Raising a lower bound a few operators at a time: 6 electrons in 6 orbitals of phenylacetylene

Phenylacetylene (C₈H₆, SMILES C#Cc1ccccc1, with its heavy atoms numbered from the left). Bond lengths in Å: C4–C5, C7–C8 1.38; C5–C6, C6–C7, C3–C8 1.39. We keep 6 electrons in 6 localized RHF/6-31G orbitals, and freeze the other 48. Filled in the mean field: 1 = σ(C7–C8), 2 = π(C4–C5–C6), 3 = π(C6–C7–C8). Empty: 4 = π*(C5–C6–C7), 5 = π*(C3–C8–C7), 6 = σ*(C7–C8).

Let a_p and b_p remove an up and a down electron from orbital p, and E_pq = a_p†a_q + b_p†b_q. Then H = Σ h_pq E_pq + ½ Σ (pq|rs) (E_pq E_rs − δ_qr E_ps) is defined by these rounded integrals, with h_pq = h_qp and (pq|rs) = (qp|rs) = (rs|pq). Any others are set to zero. That can drop small repulsion integrals. With that and the rounding, this H is only a model of the active space. Energies are in millihartree.
h11 = −2880, h22 = −1728, h33 = −2101, h44 = −1582, h55 = −1678, h66 = −1665, h16 = −73, h23 = −53, h24 = 65, h25 = −74, h34 = −134, h35 = −48, h45 = −99
(11|11) = 743, (11|22) = 231, (11|33) = 437, (11|44) = 317, (11|55) = 453, (11|66) = 675, (22|22) = 389, (22|33) = 254, (22|44) = 344, (22|55) = 234, (22|66) = 229, (33|33) = 389, (33|44) = 344, (33|55) = 349, (33|66) = 430, (44|44) = 433, (44|55) = 272, (44|66) = 319, (55|55) = 434, (55|66) = 461, (66|66) = 666
(12|12) = 2, (13|13) = 41, (14|14) = 12, (15|15) = 20, (16|16) = 150, (23|23) = 29, (24|24) = 67, (25|25) = 24, (26|26) = 2, (34|34) = 67, (35|35) = 70, (36|36) = 19, (45|45) = 36, (46|46) = 10, (56|56) = 31
(11|23) = −20, (11|24) = −25, (11|25) = 49, (11|34) = 86, (11|35) = −6, (11|45) = 63, (22|16) = 4, (22|23) = 15, (22|24) = 35, (22|25) = −40, (22|34) = −39, (22|35) = 5, (22|45) = −23, (33|16) = 35, (33|23) = 15, (33|24) = −39, (33|25) = 21, (33|34) = 35, (33|35) = 34, (33|45) = 53, (44|16) = 49, (44|23) = 51, (44|24) = −38, (44|25) = −22, (44|34) = −38, (44|35) = 44, (44|45) = 22, (55|16) = −43, (55|23) = −24, (55|24) = −7, (55|25) = 44, (55|34) = 45, (55|35) = −38, (55|45) = 22, (66|23) = −17, (66|24) = −26, (66|25) = 50, (66|34) = 82, (66|35) = −2, (66|45) = 67
(12|13) = −8, (12|14) = −3, (12|15) = 5, (12|26) = −2, (12|36) = 2, (12|56) = −7, (13|14) = 20, (13|15) = −7, (13|26) = 4, (13|36) = 8, (13|46) = 14, (13|56) = 31, (14|15) = 3, (14|36) = 10, (14|46) = 10, (14|56) = 14, (15|26) = −5, (15|36) = 17, (15|46) = 6, (15|56) = −12, (16|23) = 20, (16|24) = −10, (16|25) = −20, (16|34) = 26, (16|35) = 78, (16|45) = 32, (23|24) = −24, (23|25) = −9, (23|34) = −24, (23|35) = 20, (23|45) = 6, (24|25) = −17, (24|34) = 20, (24|35) = −9, (24|45) = −22, (25|34) = 13, (25|35) = −17, (25|45) = 10, (26|36) = −3, (26|56) = 6, (34|35) = 19, (34|45) = 27, (35|45) = 28, (36|46) = 11, (46|56) = 10

E₀ is the lowest energy of this finite-basis H for N↑ = 3 up and N↓ = 3 down electrons. Write u_p = a_p†a_p and d_p = b_p†b_p for the occupations. ⟨H⟩ is linear in the moments, the expectation values of normal-ordered products, which make up the reduced density matrices (RDMs). As H is real, we can take the state to be real, so that a product and its adjoint have the same moment. We also average every state over exchanging up and down, so that ⟨d1⟩ = ⟨u1⟩ and so on. Minimizing ⟨H⟩ over all values of the moments that meet a chosen set of necessary conditions is a semidefinite program, and gives a lower bound (the variational 2-RDM method, or bootstrap).

The N-representability conditions that we impose are:
- Sum rules: ⟨(N↑ − 3)X⟩ = ⟨(N↓ − 3)X⟩ = 0, where X is 1, a_p†a_q or b_p†b_q.
- Box bounds: a product of occupations has a moment between 0 and 1, and any other moment is within ±0.5.
- ⟨A†A⟩ ≥ 0 for each single operator A that is a product of one or two creators or annihilators.
- The square O†O has ⟨O†O⟩ ≥ 0 for every real combination O of the operators in a chosen basis, so that their moment matrix ⟨A†B⟩ is positive semidefinite. It has a block for each way of changing N↑ and N↓, up to exchanging them: a†a (with b†b and 1), a†b, aa, ba, a†a†, a†b†, a and a†. Complete blocks give the P (pair), Q (hole pair) and G (particle–hole) conditions.

This H is small enough to diagonalize, so we do that first. To make a trial state, we take the main kets of the exact lowest state, and optimize and round their amplitudes. This trial state, which we don't normalize, gives an upper bound. In its kets, pq creates the singlet pair a_p†b_q† + a_q†b_p†, and pp creates a_p†b_p†.
ψ = 200|11 22 33⟩ − 15|11 33 44⟩ − 14|11 22 55⟩ − 12|11 22 44⟩ − 12|22 33 66⟩ + 7|11 33 45⟩ + 6|11 23 44⟩ − 6|11 23 55⟩ − 5|11 33 55⟩ − 5|16 22 35⟩ − 4|11 22 45⟩ − 4|11 25 34⟩ − 3|11 22 35⟩ + 3|13 22 56⟩ − 2|11 22 66⟩ − 2|11 24 33⟩ + 2|11 44 55⟩ + 2|13 22 46⟩ − 2|22 33 55⟩ + 2|22 55 66⟩ + |11 24 35⟩ − |12 33 56⟩ − |16 22 34⟩ + |16 24 33⟩ + |16 25 33⟩ + |16 35 44⟩
Its energy is U ≈ −8394.500, and its correlation energy, counted from its first ket, is 41. The orbitals hold 1.99, 1.98, 1.97, 0.03, 0.03 and 0.01 electrons, each rounded separately. By the gap we mean U minus the lower bound, and by a gain or loss a rise or fall of the lower bound. We also solve with complete blocks beforehand, and use that bound and E₀ to judge our progress and decide when to stop.

We start from the 159 operators that come nearest to annihilating ψ, and add 11 by a quick search that, after each solve, takes the candidate with the highest estimated gain per operator. That gives this basis:
Block a†a: all but the constant, u1, u2, u3, a4†a1, a4†a2, a4†a3, a6†a2, d1, d2, d3, b4†b3, b5†b1, b5†b2, b5†b3, b6†b2 and b6†b3
Block a†b: all but a4†b1, a4†b2, a4†b3, a5†b1, a5†b2, a5†b3, a6†b1, a6†b2 and a6†b3
Block aa: all but a2a1, a3a1 and a3a2
Block ba: all but b1a1, b2a1, b3a1, b1a2, b3a2, b1a3 and b2a3
Block a†a†: all but a4†a5†, a4†a6† and a5†a6†
Block a†b†: all but a4†b5†, a4†b6†, a5†b4†, a5†b5†, a5†b6†, a6†b4†, a6†b5† and a6†b6†
Block a: a4, a5, a6
Block a†: a1†, a2†, a3†
The bound is then −8432.5.

At each step we look for single operators or small groups that would rule out the current minimizer, and shortlist them, mainly by cheap estimates that use ψ. We try each candidate by solving again, and keep the one that raises the bound most per operator. Those that we show or work through are picked afterwards: the winner, and a sample that favours large gains and violations. Choices are made before rounding, and ties or very near ties are broken arbitrarily. Gains, losses and computed bounds follow from the rounded gaps, so a very small gain or loss shows as zero. Moments, matrix entries, weights and other diagnostics are each rounded from unrounded values, so they can disagree in the last digits, or show as zero when small. Numbers are computed in floating point unless they are called proved. Proved bounds are rounded outwards, and the windows between them come from the printed numbers, as do percentages. By the minimizer we mean the optimal moments, taken near their analytic centre if they aren't unique.

If a square averages to −v at the minimizer, forcing it up to zero should raise the bound by about kv²/2, where k is its stiffness. A new operator often gains more than that, since it allows other squares too. One extra solve gives the stiffness of every square: 1/k = gᵀ(∇²Φ)⁻¹g, where g is the gradient of that average with respect to the independent moments, and Φ = −μ Σ log det is the interior-point solver's barrier, summed over the blocks and scalar inequalities, at the central path's point with μ = gap/200.

Step 1. The gap is 38.0. We try 30 candidates, and show 7.
(a) The minimizer has ⟨a1†b3†b4a6⟩ = −0.10 (−0.01 in ψ; coefficient 104 in ⟨H⟩, counting every term with this moment) and ⟨a3†b3†b4a4⟩ = −0.15 (−0.06 in ψ; coefficient 134 in ⟨H⟩). For A = b1†b6, B = b3†b4, C = a4†a3 and D = a6†a1,
⟨A†A⟩ = ⟨u6⟩ − ⟨u1u6⟩ = 0.015
⟨A†B⟩ = −⟨a1†a4†a6a3⟩ = 0.009, ⟨B†B⟩ = ⟨u4⟩ − ⟨u3u4⟩ = 0.031
⟨A†C⟩ = ⟨a1†b3†b4a6⟩ = −0.103, ⟨B†C⟩ = ⟨a3†b3†b4a4⟩ = −0.145, ⟨C†C⟩ = ⟨u3⟩ − ⟨u3u4⟩ = 0.96
⟨A†D⟩ = ⟨a1†b1†b6a6⟩ = −0.096, ⟨B†D⟩ = ⟨a1†b3†b4a6⟩ = −0.103, ⟨C†D⟩ = −⟨a1†a4†a6a3⟩ = 0.01, ⟨D†D⟩ = ⟨u1⟩ − ⟨u1u6⟩ = 0.99
So O = A + 0.9B + 0.2C + 0.2D has ⟨O†O⟩ = −0.034, against 0.038 in ψ.
Adding a4†a3 would give the enlarged matrix the lowest eigenvalue −0.039, whose eigenvector's square has stiffness 5500, which suggests a gain of 4.2. It gains 8.6.
(b) The minimizer has ⟨a1†b3†b4a6⟩ = −0.103 (−0.01 in ψ; coefficient 104 in ⟨H⟩), ⟨u1d3⟩ = 0.96, ⟨u4d6⟩ = 0.011, ⟨u5d6⟩ = 0.005, ⟨d6a4†a5⟩ = −0.004 and ⟨a1†b3†b5a6⟩ = −0.061. For O = b6a4 + b6a5 + 0.2 b1a3,
⟨O†O⟩ = ⟨u4d6⟩ + ⟨u5d6⟩ + 0.04⟨u1d3⟩ + 2⟨d6a4†a5⟩ + 0.4⟨a1†b3†b4a6⟩ + 0.4⟨a1†b3†b5a6⟩ = 0.0110 + 0.0050 + 0.0384 − 0.0080 − 0.0412 − 0.0244 = −0.0192, against 0.022 in ψ.
Adding b1a3 would give eigenvalue −0.013 and stiffness 7300, so we expect 0.6. It gains 0.9.
Gains from other candidates: b4†b3 → 6.4; a6†b3 → 1.1; b1a1 → 1.5; b3a2 → 1.1; a6†b6† → 2.0.
We keep a4†a3, which moves an electron from π(C6–C7–C8) to π*(C5–C6–C7).

The dual solution is a certificate: it writes ⟨H⟩ as the bound plus nonnegative terms, such as weighted squares. A term's slack is its value in ψ, so the slacks add up to the gap and show where the bound, or ψ, falls short. In a tight certificate, an operator's square can therefore have a large weight only if the operator nearly annihilates ψ. A certificate's split into squares isn't unique, so squares that we quote in different places can come from different splits.

Step 2. The gap is 29.40. We try 35 candidates, and show 8.
The off-diagonal moments that lower the minimizer's energy most, relative to ψ, are ⟨a1†b1†b6a6⟩ = −0.10 (−0.06 in ψ; coefficient 300 in ⟨H⟩), ⟨a1†a3†a6a5⟩ = 0.058 (0.025 in ψ; coefficient −244 in ⟨H⟩) and ⟨a1†b3†b5a6⟩ = −0.059 (−0.039 in ψ; coefficient 312 in ⟨H⟩).
The minimizer has ⟨u2d2⟩ = 0.94 (0.99 in ψ). For A = a2†b2†, B = a2†b3† and C = a5†b4†,
⟨A†A⟩ = 1 − 2⟨u2⟩ + ⟨u2d2⟩ = 0.007
⟨A†B⟩ = −⟨a2†a3⟩ + ⟨d2a2†a3⟩ = 0.006, ⟨B†B⟩ = 1 − ⟨u2⟩ − ⟨u3⟩ + ⟨u2d3⟩ = 0.015
⟨A†C⟩ = ⟨a2†b2†b5a4⟩ = 0.091, ⟨B†C⟩ = ⟨a2†b3†b4a5⟩ = −0.08, ⟨C†C⟩ = 1 − ⟨u4⟩ − ⟨u5⟩ + ⟨u4d5⟩ = 0.96
So O = A − 0.7B − 0.1C has ⟨O†O⟩ = −0.014, against 0.0086 in ψ.
Adding a5†b4† would give eigenvalue −0.015 and stiffness 13000, so we expect 1.5. It gains 3.57.
Other candidates:
add | lowest eigenvector of the enlarged matrix | eigenvalue −v | eigenvector's square in ψ | k | kv²/2 | gain
u1, d2 | 0.5 d2 − 0.5 u1 − 0.3 u6 + 0.3 d4 + … | −0.018 | 0.0041 | 17000 | 2.8 | 8.53
u2, d1 | 0.5 u2 − 0.5 d1 − 0.3 d6 − 0.3 b3†b4 + … | −0.019 | 0.0045 | 16000 | 2.9 | 8.77
b5†b1 | 0.6 a3†a6 − 0.5 b3†b6 + 0.3 a1†a5 + 0.1 b5†b1 + … | −0.0060 | 0.012 | 20000 | 0.36 | 0.71
a4†b2, a4†b3 | 0.7 a2†b5 − 0.5 a3†b4 − 0.4 a3†b5 − 0.2 a2†b4 + … | −0.021 | 0.017 | 3400 | 0.75 | 2.37
a4†b5† | 0.8 a2†b2† − 0.5 a3†b2† + 0.2 a4†b2† − 0.1 a4†b5† + … | −0.015 | 0.0093 | 13000 | 1.5 | 3.57
a5†b6† | 0.6 a3†b1† + 0.5 a1†b3† − 0.3 a1†b2† + 0.08 a5†b6† + … | −0.0049 | 0.0054 | 15000 | 0.18 | 0.27
a6†b6† | a1†b1† + 0.1 a3†b3† + 0.1 a2†b2† + 0.1 a6†b6† + … | −0.010 | 0.0033 | 43000 | 2.2 | 2.58
We keep u2 and d1. To see why u2 and d1 go together, note that u2|11 22 33⟩ = d1|11 22 33⟩. So this ket of ψ is annihilated by u2 − d1. Its square averages to 0.018 in ψ, against 1.0 for u2 alone. The new certificate has d1 in the square of u2 − 0.99 d1 − 0.83 d6 − 0.29 b2†b5 + …, with weight 215, and its cross terms with d1 supply 123 of the coefficient 176 of ⟨u1a2†a5⟩ in ⟨H⟩.

Step 3. The gap is 20.63. We try 31 candidates.
Slack in each block or other part of the certificate, leaving out any that rounds to zero: a†a 15.2, a†b 1.1, aa 1.1, ba 0.7, a†a† 0.5, a†b† 2.0.
Terms with most slack, taking at most one from each block: the square of b1†b6 + 0.86 a1†a6 + 0.77 b3†b5 − 0.29 b2†b5 + … with weight 419 has 5; the square of a2†b2† + 0.79 a3†b3† + 0.61 a1†b1† + 0.43 a2†b3† + … with weight 114 has 1.3.
Off the diagonal, the energy is lowered most by ⟨a1†a3†a6a5⟩ = 0.058 (0.025 in ψ; coefficient −244 in ⟨H⟩), ⟨a1†b3†b5a6⟩ = −0.057 (−0.039 in ψ; coefficient 312 in ⟨H⟩) and ⟨a1†b1†b6a6⟩ = −0.074 (−0.059 in ψ; coefficient 300 in ⟨H⟩).
As a check, we then solve for each operator not yet in block a†a, with these gains: the constant → 0.84; u1 → 0.75; u3 → 1.32; a4†a1 → 0.27; a4†a2 → 0.29; a6†a2 → 0.20; d2 → 0.52; d3 → 0.67; b4†b3 → 0.69; b5†b1 → 1.10; b5†b2 → 0.90; b5†b3 → 4.57; b6†b2 → 0.07; b6†b3 → 1.28.
And for each not yet in block a†b: a4†b1 → 0.01; a4†b2 → 0.60; a4†b3 → 0.11; a5†b1 → 0.40; a5†b2 → 0.05; a5†b3 → 0.05; a6†b1 → 0.48; a6†b2 → 0.03; a6†b3 → 0.18.
And for each not yet in block ba: b1a1 → 0.57; b2a1 → 0.02; b3a1 → 0.28; b1a2 → 0.02; b3a2 → 0.30; b1a3 → 0.28; b2a3 → 0.30.
And for each not yet in block a†b†: a4†b5† → 1.16; a4†b6† → 0.00; a5†b4† → 1.16; a5†b5† → 0.48; a5†b6† → 0.08; a6†b4† → 0.00; a6†b5† → 0.08; a6†b6† → 1.01.
The same check in block aa gives only gains that round to zero.
The best of these is also the best of our candidates. We keep b5†b3, which moves an electron from π(C6–C7–C8) to π*(C3–C8–C7).

Step 4. The gap is 16.06. We try 31 candidates, and show 7.
The minimizer has ⟨a2†b3†b4a5⟩ = −0.07 (−0.02 in ψ; coefficient 52 in ⟨H⟩) and ⟨a2†b2†b5a4⟩ = 0.066 (0.034 in ψ; coefficient −68 in ⟨H⟩). For A = a2†b4, B = a4†b2, C = a5†b3 and D = a5†b2,
⟨A†A⟩ = ⟨u4⟩ − ⟨u2d4⟩ = 0.0134
⟨A†B⟩ = −⟨a2†b2†b4a4⟩ = 0.088, ⟨B†B⟩ = ⟨u2⟩ − ⟨u2d4⟩ = 0.97
⟨A†C⟩ = −⟨a2†b3†b4a5⟩ = 0.074, ⟨B†C⟩ = −⟨a2†b5†b4a3⟩ = 0.00, ⟨C†C⟩ = ⟨u3⟩ − ⟨u3d5⟩ = 0.97
⟨A†D⟩ = −⟨a2†b2†b5a4⟩ = −0.066, ⟨B†D⟩ = −⟨d2a4†a5⟩ = 0.00, ⟨C†D⟩ = ⟨a2†a3⟩ − ⟨d5a2†a3⟩ = 0.00, ⟨D†D⟩ = ⟨u2⟩ − ⟨u2d5⟩ = 0.97
So O = A − 0.1B − 0.1C + 0.07D has ⟨O†O⟩ = −0.0041, against 0.0092 in ψ.
Adding a4†b2, a5†b2 and a5†b3 would give eigenvalue −0.031 and stiffness 2900, so we expect 1.4. They gain 2.17, and separately they gain 0.38, 0.04 and 0.16.
Other candidates:
add | eigenvector | −v | in ψ | k | kv²/2 | gain
u3 | 0.5 u3 + 0.4 b3†b5 + 0.4 a1†a6 − 0.3 d1 + … | −0.0055 | 0.0033 | 21000 | 0.32 | 1.03
b5†b1 | 0.5 a3†a6 − 0.5 b3†b6 + 0.4 a1†a5 + 0.07 b5†b1 + … | −0.0024 | 0.0049 | 46000 | 0.13 | 0.28
b1a1 | 0.8 b6a6 + 0.5 b5a5 + 0.4 b4a4 + 0.09 b1a1 + … | −0.0086 | 0.0043 | 18000 | 0.67 | 0.57
a4†b5† | 0.7 a2†b2† − 0.5 a3†b2† − 0.3 a3†b3† − 0.1 a4†b5† + … | −0.0062 | 0.0043 | 26000 | 0.50 | 0.83
a5†b4† | 0.7 a2†b2† − 0.5 a2†b3† − 0.3 a3†b3† − 0.1 a5†b4† + … | −0.0062 | 0.0043 | 26000 | 0.50 | 0.83
a5†b5† | 0.6 a3†b3† + 0.5 a1†b1† − 0.4 a2†b3† + 0.1 a5†b5† + … | −0.011 | 0.0036 | 6700 | 0.41 | 0.73
We keep u3, which counts the up electrons in π(C6–C7–C8). Note that u3|11 22 33⟩ = d1|11 22 33⟩. So this ket of ψ is annihilated by u3 − d1. Its square averages to 0.017 in ψ, against 1.0 for u3 alone. The new certificate has u3 in the square of d6 + 0.97 d1 − 0.65 b3†b5 − 0.53 u3 + …, with weight 181.

Step 5. The gap is 15.03. We try 29 candidates, and show 13.
Terms with most slack: the square of d1 + 0.98 d6 + 0.85 b3†b4 − 0.83 u2 + … with weight 171 has 2.3; the square of a2†b2† + 0.53 a3†b3† + 0.39 a2†b3† + 0.39 a3†b2† + … with weight 179 has 0.9.
(a) The minimizer has ⟨a2†b3†b4a5⟩ = −0.07 (−0.02 in ψ; coefficient 52 in ⟨H⟩). For A = a2†b4, B = a3†b5, C = a4†b2 and D = a5†b3,
⟨A†A⟩ = ⟨u4⟩ − ⟨u2d4⟩ = 0.014
⟨A†B⟩ = −⟨a2†b5†b4a3⟩ = 0.0003, ⟨B†B⟩ = ⟨u5⟩ − ⟨u3d5⟩ = 0.013
⟨A†C⟩ = −⟨a2†b2†b4a4⟩ = 0.084, ⟨B†C⟩ = −⟨a2†b3†b4a5⟩ = 0.069, ⟨C†C⟩ = ⟨u2⟩ − ⟨u2d4⟩ = 0.97
⟨A†D⟩ = −⟨a2†b3†b4a5⟩ = 0.069, ⟨B†D⟩ = −⟨a3†b3†b5a5⟩ = 0.084, ⟨C†D⟩ = −⟨a2†b5†b4a3⟩ = 0.00, ⟨D†D⟩ = ⟨u3⟩ − ⟨u3d5⟩ = 0.97
So O = A + B − 0.2C − 0.2D has ⟨O†O⟩ = −0.017, against 0.030 in ψ.
Adding a4†b2 and a5†b3 would give eigenvalue −0.021 and stiffness 3500, so we expect 0.77. They gain 1.23, and separately they gain 0.28 and 0.12.
(b) The minimizer has ⟨a1†b1†b6a6⟩ = −0.076 (−0.059 in ψ; coefficient 300 in ⟨H⟩), ⟨a2†b2†b6a6⟩ = −0.036 (0.00 in ψ; coefficient 4 in ⟨H⟩), ⟨u6d6⟩ = 0.0026 (0.0037 in ψ), ⟨u1d1⟩ = 0.98, ⟨u2d2⟩ = 0.97 and ⟨a1†b1†b2a2⟩ = 0.00. For O = b6a6 + 0.1 b1a1 + 0.04 b2a2,
⟨O†O⟩ = ⟨u6d6⟩ + 0.01⟨u1d1⟩ + 0.0016⟨u2d2⟩ + 0.2⟨a1†b1†b6a6⟩ + 0.08⟨a2†b2†b6a6⟩ + 0.008⟨a1†b1†b2a2⟩ = 0.0026 + 0.0098 + 0.0016 − 0.0152 − 0.0029 + 0.0000 = −0.0041, against 0.0034 in ψ.
Adding b1a1 would give eigenvalue −0.0086 and stiffness 23000, so we expect 0.85. It gains 0.84.
Gains from other candidates: a6†a2 → 0.20; b6†b3 → 0.82; a4†b2, a4†b3 and a5†b3 → 2.14; a4†b2, a5†b2 and a5†b3 → 1.93; a6†b1 → 0.38; b1a2 → 0.06; b3a2 → 0.16; a4†b5† → 0.82; a5†b4† → 0.82; a5†b5† → 0.41; a6†b6† → 0.68.
We keep b1a1, which takes a pair from σ(C7–C8). Note that b6a6|22 33 66⟩ = b1a1|11 22 33⟩. These kets have amplitudes −12 and 200 in ψ, so they cancel in b6a6 + 0.06 b1a1. Its square averages to 0.00020 in ψ, against 0.0037 for b6a6 alone. The new certificate has b1a1 in the square of b6a6 + 0.7 b4a4 + 0.58 b5a5 + 0.1 b1a1 + …, with weight 96, and its cross terms with b1a1 supply 11 of the coefficient 40 of ⟨a1†b1†b5a5⟩ in ⟨H⟩.

Step 6. The gap is 14.19. We try 30 candidates, and show 9.
Off the diagonal, the energy is lowered most by ⟨a1†b1†b6a6⟩ = −0.071 (−0.059 in ψ; coefficient 300 in ⟨H⟩), ⟨a2†b3†b4a5⟩ = −0.07 (−0.02 in ψ; coefficient 52 in ⟨H⟩) and ⟨a1†a3†a6a5⟩ = 0.034 (0.025 in ψ; coefficient −244 in ⟨H⟩).
add | eigenvector | −v | in ψ | k | kv²/2 | gain
u1 | 0.5 u1 + 0.4 u6 − 0.4 u2 + 0.3 b3†b4 + … | −0.0026 | 0.0021 | 26000 | 0.09 | 0.41
b6†b3 | 0.5 a1†a5 + 0.5 a1†a4 − 0.4 b1†b5 + 0.08 b6†b3 + … | −0.0043 | 0.0055 | 43000 | 0.40 | 0.67
a4†b2, a4†b3, a5†b3 | 0.5 a3†b5 + 0.5 a2†b4 − 0.4 a2†b5 + 0.4 a3†b4 + … | −0.031 | 0.012 | 2800 | 1.3 | 2.28
a4†b2, a4†b3, a5†b3, a6†b1 | 0.5 a3†b5 − 0.5 a2†b5 + 0.4 a2†b4 + 0.4 a1†b6 + … | −0.041 | 0.014 | 1700 | 1.4 | 3.78
a4†b2, a5†b3, a6†b1 | 0.5 a3†b5 − 0.5 a2†b5 + 0.4 a2†b4 + 0.4 a1†b6 + … | −0.031 | 0.015 | 1900 | 0.91 | 2.37
b3a1, b1a3 | 0.6 b6a5 + 0.6 b5a6 + 0.4 b6a4 + 0.4 b4a6 + … | −0.0086 | 0.0026 | 15000 | 0.55 | 0.91
a4†b5† | 0.7 a2†b2† − 0.5 a3†b2† − 0.2 a3†b3† − 0.09 a4†b5† + … | −0.0052 | 0.0044 | 31000 | 0.42 | 0.77
a5†b4† | 0.7 a2†b2† − 0.5 a2†b3† − 0.2 a3†b3† − 0.09 a5†b4† + … | −0.0052 | 0.0044 | 31000 | 0.42 | 0.77
a6†b6† | 0.8 a1†b1† + 0.3 a3†b3† + 0.2 a2†b3† + 0.07 a6†b6† + … | −0.0049 | 0.0034 | 25000 | 0.30 | 0.36
We keep a4†b2, a4†b3, a5†b3 and a6†b1. Note that a1†b6|22 33 66⟩ = −a6†b1|11 22 33⟩. These kets have amplitudes −12 and 200 in ψ, so they cancel in a1†b6 − 0.06 a6†b1. Its square averages to 0.00044 in ψ, against 0.0039 for a1†b6 alone. The new certificate has a6†b1 in the square of a1†b6 + 0.16 a3†b4 − 0.16 a1†b1 − 0.07 a6†b1 + …, with weight 411, and its cross terms with a6†b1 supply 59 of the coefficient 300 of ⟨a1†b1†b6a6⟩ in ⟨H⟩.

Step 7. The gap is 10.41. We try 28 candidates, and show 12.
Slack by part: a†a 6.2, a†b 1.6, aa 0.2, ba 1.1, a†a† 0.2, a†b† 1.1.
Terms with most slack: the square of d1 − 0.97 b1†b6 + 0.97 d6 − 0.84 a1†a6 + … with weight 225 has 1.5; the square of a2†b2† + 0.6 a3†b3† + 0.32 a2†b4† + 0.32 a4†b2† + … with weight 152 has 0.7.
(a) The minimizer has ⟨a1†b2†b6a5⟩ = 0.031 (0.005 in ψ; coefficient −20 in ⟨H⟩) and ⟨u1d6⟩ = 0.0038 (0.0027 in ψ). For A = a1†b6, B = a6†b1, C = a5†b2 and D = a5†b3,
⟨A†A⟩ = ⟨u6⟩ − ⟨u1d6⟩ = 0.00454
⟨A†B⟩ = −⟨a1†b1†b6a6⟩ = 0.0625, ⟨B†B⟩ = ⟨u1⟩ − ⟨u1d6⟩ = 0.99
⟨A†C⟩ = −⟨a1†b2†b6a5⟩ = −0.0308, ⟨B†C⟩ = −⟨a1†b5†b6a2⟩ = 0.00, ⟨C†C⟩ = ⟨u2⟩ − ⟨u2d5⟩ = 0.97
⟨A†D⟩ = −⟨a1†b3†b6a5⟩ = 0.015, ⟨B†D⟩ = −⟨a1†b5†b6a3⟩ = 0.00, ⟨C†D⟩ = ⟨a2†a3⟩ − ⟨d5a2†a3⟩ = 0.00, ⟨D†D⟩ = ⟨u3⟩ − ⟨u3d5⟩ = 0.97
So O = A − 0.06B + 0.03C − 0.02D has ⟨O†O⟩ = −0.00058, against 0.00085 in ψ.
Adding a5†b2 would give eigenvalue −0.0058 and stiffness 43000, so we expect 0.72. It gains 0.86.
(b) The minimizer has ⟨u3d3⟩ = 0.971 (0.979 in ψ). For A = a3†b3†, B = a5†b5† and C = a4†b4†,
⟨A†A⟩ = 1 − 2⟨u3⟩ + ⟨u3d3⟩ = 0.01044
⟨A†B⟩ = ⟨a3†b3†b5a5⟩ = −0.0791, ⟨B†B⟩ = 1 − 2⟨u5⟩ + ⟨u5d5⟩ = 0.97
⟨A†C⟩ = ⟨a3†b3†b4a4⟩ = −0.0683, ⟨B†C⟩ = ⟨a4†b4†b5a5⟩ = 0.008, ⟨C†C⟩ = 1 − 2⟨u4⟩ + ⟨u4d4⟩ = 0.98
So O = A + 0.08B + 0.07C has ⟨O†O⟩ = −0.00068, against 0.0012 in ψ.
Adding a5†b5† would give eigenvalue −0.0057 and stiffness 23000, so we expect 0.37. It gains 0.67.
Gains from other candidates: b4†b3 → 0.86; b5†b2 → 0.82; b6†b3 → 0.15; a6†b3 → 0.03; a3a2 → 0.04; b3a2 → 0.20; b1a3 → 0.07; a4†a5† → 0.09; a4†b5† → 0.69; a5†b4† → 0.69.
We keep a5†b2, which moves an electron from π(C4–C5–C6) to π*(C3–C8–C7) and flips its spin.

Step 8. The gap is 9.55. We try 31 candidates, and show 9.
Off the diagonal, the energy is lowered most by ⟨a3†a4⟩ = 0.011 (0.001 in ψ; coefficient −536 in ⟨H⟩), ⟨a1†b3†b5a6⟩ = −0.050 (−0.039 in ψ; coefficient 312 in ⟨H⟩), ⟨a2†a3†a5a4⟩ = 0.045 (0.024 in ψ; coefficient −88 in ⟨H⟩) and ⟨d1a2†a5⟩ = −0.010 (−0.001 in ψ; coefficient 196 in ⟨H⟩).
add | eigenvector | −v | in ψ | k | kv²/2 | gain
d2, b4†b3, b5†b2 | 0.5 a3†a4 + 0.5 b3†b4 + 0.3 a2†a5 + 0.3 b2†b5 + … | −0.0058 | 0.0029 | 57000 | 1.0 | 1.81
b4†b3 | 0.6 a3†a4 + 0.4 b3†b4 + 0.3 a2†a4 + 0.08 b4†b3 + … | −0.0036 | 0.0021 | 77000 | 0.50 | 0.91
b5†b2 | 0.6 b3†b4 − 0.3 a2†a4 + 0.3 a2†a5 + 0.08 b5†b2 + … | −0.0036 | 0.0028 | 47000 | 0.30 | 0.78
a5†b1, a6†b3 | 0.6 a1†b5 + 0.6 a3†b6 − 0.5 a2†b6 + 0.2 a1†b4 + … | −0.0055 | 0.0028 | 21000 | 0.32 | 0.44
a6†b3 | 0.7 a1†b5 − 0.6 a2†b6 + 0.2 a1†b4 − 0.08 a6†b3 + … | −0.0019 | 0.0022 | 20000 | 0.04 | 0.04
b3a2 | 0.7 b6a6 − 0.4 b4a4 − 0.3 b4a5 − 0.07 b3a2 + … | −0.0041 | 0.0026 | 22000 | 0.18 | 0.31
a4†b5† | 0.7 a2†b2† + 0.4 a4†b2† − 0.3 a3†b3† − 0.06 a4†b5† + … | −0.0027 | 0.0018 | 85000 | 0.31 | 0.56
a5†b5† | 0.8 a3†b3† + 0.5 a1†b1† + 0.4 a2†b2† + 0.09 a5†b5† + … | −0.0069 | 0.0027 | 23000 | 0.55 | 0.84
a5†b5†, a6†b6† | 0.6 a1†b1† + 0.6 a3†b3† + 0.3 a2†b2† − 0.2 a2†b3† + … | −0.012 | 0.0028 | 11000 | 0.79 | 1.59
We keep b4†b3, which moves an electron from π(C6–C7–C8) to π*(C5–C6–C7). Note that a3†a4|11 22 44⟩ = b4†b3|11 22 33⟩. These kets have amplitudes −12 and 200 in ψ, so they cancel in a3†a4 + 0.06 b4†b3. Its square averages to 0.0026 in ψ, against 0.0061 for a3†a4 alone.

Step 9. The gap is 8.64. We try 30 candidates, and show 10.
add | eigenvector | −v | in ψ | k | kv²/2 | gain
d2 | 0.5 d2 − 0.3 d1 − 0.3 u3 − 0.3 d6 + … | −0.0024 | 0.0028 | 54000 | 0.16 | 0.43
d3 | 0.6 u2 − 0.4 d3 − 0.3 d5 − 0.3 b3†b4 + … | −0.0022 | 0.0032 | 42000 | 0.10 | 0.47
a5†b1, a6†b3 | 0.7 a1†b5 + 0.5 a3†b6 − 0.5 a2†b6 + 0.2 a1†b4 + … | −0.0051 | 0.0026 | 22000 | 0.29 | 0.40
b3a2 | 0.7 b6a6 + 0.3 b5a5 − 0.3 b4a4 − 0.06 b3a2 + … | −0.0031 | 0.0023 | 24000 | 0.12 | 0.26
a4†a5† | 0.8 a2†a4† − 0.4 a2†a5† + 0.4 a3†a4† + 0.03 a4†a5† + … | −0.00050 | 0.00073 | 190000 | 0.02 | 0.06
a4†b5† | 0.8 a2†b2† + 0.3 a4†b2† − 0.2 a3†b3† − 0.07 a4†b5† + … | −0.0032 | 0.0020 | 80000 | 0.41 | 0.72
a5†b4† | 0.8 a2†b2† + 0.3 a2†b4† − 0.2 a3†b3† − 0.07 a5†b4† + … | −0.0032 | 0.0020 | 80000 | 0.41 | 0.72
a5†b5† | 0.8 a3†b3† + 0.5 a1†b1† + 0.3 a2†b2† + 0.1 a5†b5† + … | −0.0070 | 0.0027 | 24000 | 0.59 | 0.86
a5†b5†, a6†b6† | 0.7 a3†b3† + 0.6 a1†b1† + 0.3 a2†b2† − 0.2 a2†b3† + … | −0.012 | 0.0028 | 12000 | 0.86 | 1.58
a6†b6† | 0.8 a1†b1† + 0.4 a3†b3† + 0.2 a2†b2† + 0.08 a6†b6† + … | −0.0041 | 0.0048 | 19000 | 0.16 | 0.27
We keep a5†b5†, which puts a pair into π*(C3–C8–C7).

Step 10. The gap is 7.78. We try 30 candidates, and show 10.
Slack by part: a†a 4.7, a†b 1.2, aa 0.3, ba 0.6, a†a† 0.2, a†b† 0.8.
(a) The minimizer has ⟨a2†b3†b6a6⟩ = 0.04 (0.00 in ψ; coefficient −12 in ⟨H⟩) and ⟨u1d5⟩ = 0.015 (0.011 in ψ). For A = a1†b5, B = a2†b6 and C = a6†b3,
⟨A†A⟩ = ⟨u5⟩ − ⟨u1d5⟩ = 0.0026
⟨A†B⟩ = −⟨a1†b6†b5a2⟩ = 0.0000, ⟨B†B⟩ = ⟨u6⟩ − ⟨u2d6⟩ = 0.0032
⟨A†C⟩ = −⟨a1†b3†b5a6⟩ = 0.050, ⟨B†C⟩ = −⟨a2†b3†b6a6⟩ = −0.040, ⟨C†C⟩ = ⟨u3⟩ − ⟨u3d6⟩ = 0.98
So O = A − 0.7B − 0.08C has ⟨O†O⟩ = −0.0020, against 0.0020 in ψ.
Adding a6†b3 would give eigenvalue −0.0017 and stiffness 24000, so we expect 0.03. It gains 0.06.
(b) The minimizer has ⟨a2†b3†b6a6⟩ = 0.04 (0.00 in ψ; coefficient −12 in ⟨H⟩) and ⟨a1†b1†b5a5⟩ = −0.035 (−0.010 in ψ; coefficient 40 in ⟨H⟩). For A = a1†b1†, B = a3†b2†, C = a6†b6† and D = a5†b5†,
⟨A†A⟩ = 1 − 2⟨u1⟩ + ⟨u1d1⟩ = 0.0039
⟨A†B⟩ = ⟨a1†b1†b3a2⟩ = 0.0007, ⟨B†B⟩ = 1 − ⟨u2⟩ − ⟨u3⟩ + ⟨u2d3⟩ = 0.007
⟨A†C⟩ = ⟨a1†b1†b6a6⟩ = −0.062, ⟨B†C⟩ = ⟨a2†b3†b6a6⟩ = 0.040, ⟨C†C⟩ = 1 − 2⟨u6⟩ + ⟨u6d6⟩ = 0.99
⟨A†D⟩ = ⟨a1†b1†b5a5⟩ = −0.035, ⟨B†D⟩ = ⟨a2†b3†b5a5⟩ = 0.034, ⟨C†D⟩ = ⟨a5†b5†b6a6⟩ = 0.00, ⟨D†D⟩ = 1 − 2⟨u5⟩ + ⟨u5d5⟩ = 0.97
So O = A − 0.5B + 0.1C + 0.05D has ⟨O†O⟩ = −0.0043, against 0.0027 in ψ.
Adding a6†b6† would give eigenvalue −0.0072 and stiffness 14000, so we expect 0.36. It gains 0.72.
Gains from other candidates: a6†a2 → 0.15; d2 → 0.28; b5†b1 → 0.08; b5†b2 → 0.38; b6†b3 → 0.09; a5†b1 and a6†b3 → 0.30; b3a2 → 0.24; b3a2 and b2a3 → 0.27.
We keep a6†b6†, which puts a pair into σ*(C7–C8).

Step 11. The gap is 7.06. We try 29 candidates, and show 7.
(a) The minimizer has ⟨u2d2⟩ = 0.975 (0.985 in ψ). For A = a2†b2†, B = a4†b4† and C = a4†b5†,
⟨A†A⟩ = 1 − 2⟨u2⟩ + ⟨u2d2⟩ = 0.0094
⟨A†B⟩ = ⟨a2†b2†b4a4⟩ = −0.0879, ⟨B†B⟩ = 1 − 2⟨u4⟩ + ⟨u4d4⟩ = 0.98
⟨A†C⟩ = ⟨a2†b2†b5a4⟩ = 0.049, ⟨B†C⟩ = −⟨a4†a5⟩ + ⟨d4a4†a5⟩ = 0.00, ⟨C†C⟩ = 1 − ⟨u4⟩ − ⟨u5⟩ + ⟨u4d5⟩ = 0.97
So O = A + 0.1B − 0.05C has ⟨O†O⟩ = −0.00086, against 0.0027 in ψ.
Adding a4†b5† would give eigenvalue −0.0029 and stiffness 65000, so we expect 0.27. It gains 0.53.
(b) The minimizer has ⟨u2d2⟩ = 0.975 (0.985 in ψ). For A = a2†b2†, B = a4†b4† and C = a5†b4†,
⟨A†A⟩ = 1 − 2⟨u2⟩ + ⟨u2d2⟩ = 0.0094
⟨A†B⟩ = ⟨a2†b2†b4a4⟩ = −0.0879, ⟨B†B⟩ = 1 − 2⟨u4⟩ + ⟨u4d4⟩ = 0.98
⟨A†C⟩ = ⟨a2†b2†b5a4⟩ = 0.049, ⟨B†C⟩ = −⟨a4†a5⟩ + ⟨d4a4†a5⟩ = 0.00, ⟨C†C⟩ = 1 − ⟨u4⟩ − ⟨u5⟩ + ⟨u4d5⟩ = 0.97
So O = A + 0.1B − 0.05C has ⟨O†O⟩ = −0.00086, against 0.0027 in ψ.
Adding a5†b4† would give eigenvalue −0.0029 and stiffness 65000, so we expect 0.27. It gains 0.53.
Gains from other candidates: b5†b2 → 0.43; b6†b3 → 0.02; a4†b1, a5†b1 and a6†b3 → 0.24; b3a2 → 0.19; b2a3 → 0.19.
We keep a4†b5†, which puts a pair into π*(C5–C6–C7) and π*(C3–C8–C7).

Step 12. The gap is 6.53. We try 30 candidates.
Terms with most slack: the square of b1†b6 + 0.94 a1†a6 − 0.73 d1 − 0.68 d6 + … with weight 233 has 1.3; the square of a2†b2† + 0.71 a4†b2† − 0.43 a5†b2† − 0.29 a3†b4† + … with weight 201 has 0.36; the square of a1†b1 + 0.93 a6†b6 + 0.57 a2†b4 + 0.51 a5†b4 + … with weight 72 has 0.31.
Off the diagonal, the energy is lowered most by ⟨a1†b3†b5a6⟩ = −0.053 (−0.039 in ψ; coefficient 312 in ⟨H⟩), ⟨a3†a4⟩ = 0.005 (0.001 in ψ; coefficient −536 in ⟨H⟩) and ⟨a2†b2†b4a4⟩ = −0.086 (−0.074 in ψ; coefficient 134 in ⟨H⟩).
As a check, we then solve for each operator not yet in block a†a, with these gains: the constant → 0.20; u1 → 0.20; a4†a1 → 0.07; a4†a2 → 0.02; a6†a2 → 0.06; d2 → 0.23; d3 → 0.27; b5†b1 → 0.01; b5†b2 → 0.36; b6†b2 → 0.00; b6†b3 → 0.01.
And for each not yet in block a†b: a4†b1 → 0.00; a5†b1 → 0.01; a6†b2 → 0.00; a6†b3 → 0.02.
And for each not yet in block ba: b2a1 → 0.00; b3a1 → 0.02; b1a2 → 0.00; b3a2 → 0.08; b1a3 → 0.02; b2a3 → 0.08.
And for each not yet in block a†a†: a4†a5† → 0.02; a4†a6† → 0.00; a5†a6† → 0.00.
And for each not yet in block a†b†: a4†b6† → 0.00; a5†b4† → 0.17; a5†b6† → 0.00; a6†b4† → 0.00; a6†b5† → 0.00.
The same check in block aa gives only gains that round to zero.
The best of these is also the best of our candidates. We keep b5†b2, which moves an electron from π(C4–C5–C6) to π*(C3–C8–C7).

With 16 operators added, the bound is −8400.67 and the gap is 6.17. We stop here, because little is left to gain in this way.

To judge what completing one block would gain, we can add up kv²/2 over the negative eigenvectors that it would have at the last minimizer:
block | lowest eigenvalue | Σ kv²/2 | gain
a†a | −0.0028 | 0.26 | 0.48
a†b | −0.0039 | 0.18 | 0.21
aa | −0.000016 | <0.01 | 0.01
ba | −0.0049 | 0.23 | 0.34
a†a† | −0.00013 | <0.01 | 0.02
a†b† | −0.0022 | 0.19 | 0.26
Completing every block, which gives all of P, Q and G, would leave a gap of 5.26. Adding the T1 and T2 conditions as well, ⟨O†O + OO†⟩ ≥ 0 for every cubic O, would leave 1.034.

To see which of the first 11 choices still matter, we take each out of the final basis in turn:
operators | gain when added | loss if removed now
a4†a3 | 8.6 | 0.66
u2, d1 | 8.77 | 5.62
b5†b3 | 4.57 | 4.53
u3 | 1.03 | 0.65
b1a1 | 0.84 | 0.42
a4†b2, a4†b3, a5†b3, a6†b1 | 3.78 | 5.61
a5†b2 | 0.86 | 0.82
b4†b3 | 0.91 | 0.69
a5†b5† | 0.86 | 1.10
a6†b6† | 0.72 | 0.80
a4†b5† | 0.53 | 0.46

The sum-of-squares certificate for the conditions that we chose, rounded to rational numbers and verified in exact arithmetic, proves E₀ ≥ −8400.67. These are some of its main squares:
weight | operator | slack
736 | a1†a6 + 0.61 b1†b6 + 0.17 b3†b5 − 0.12 d1 + … | 0.6
413 | b1†b6 + 0.2 b3†b5 + 0.13 b3†b4 + 0.1 d6 + … | 0.2
338 | d1 + 0.99 d6 − 0.71 u2 − 0.6 u4 + … | 0.7
179 | b3†b5 + 0.56 a3†a5 − 0.28 a2†a4 − 0.28 b2†b5 + … | 0.5
153 | a2†b4 + 0.5 a3†b4 − 0.29 a2†b5 + 0.24 a3†b5 + … | 0.2
149 | b4a4 + 0.52 b5a5 − 0.26 b5a4 − 0.26 b4a5 + … | 0.2
Since a1†a6 puts an electron into the nearly full σ(C7–C8), it nearly annihilates ψ, and its square averages to only 0.0062 there.

With the trial state, we have proved −8400.67 ≤ E₀ ≤ −8394.49, a window of 6.18, or 15% of ψ's correlation energy. Our earlier diagonalization gave E₀ ≈ −8395.46, so the lower bound is off by 5.21 and the upper by 0.97.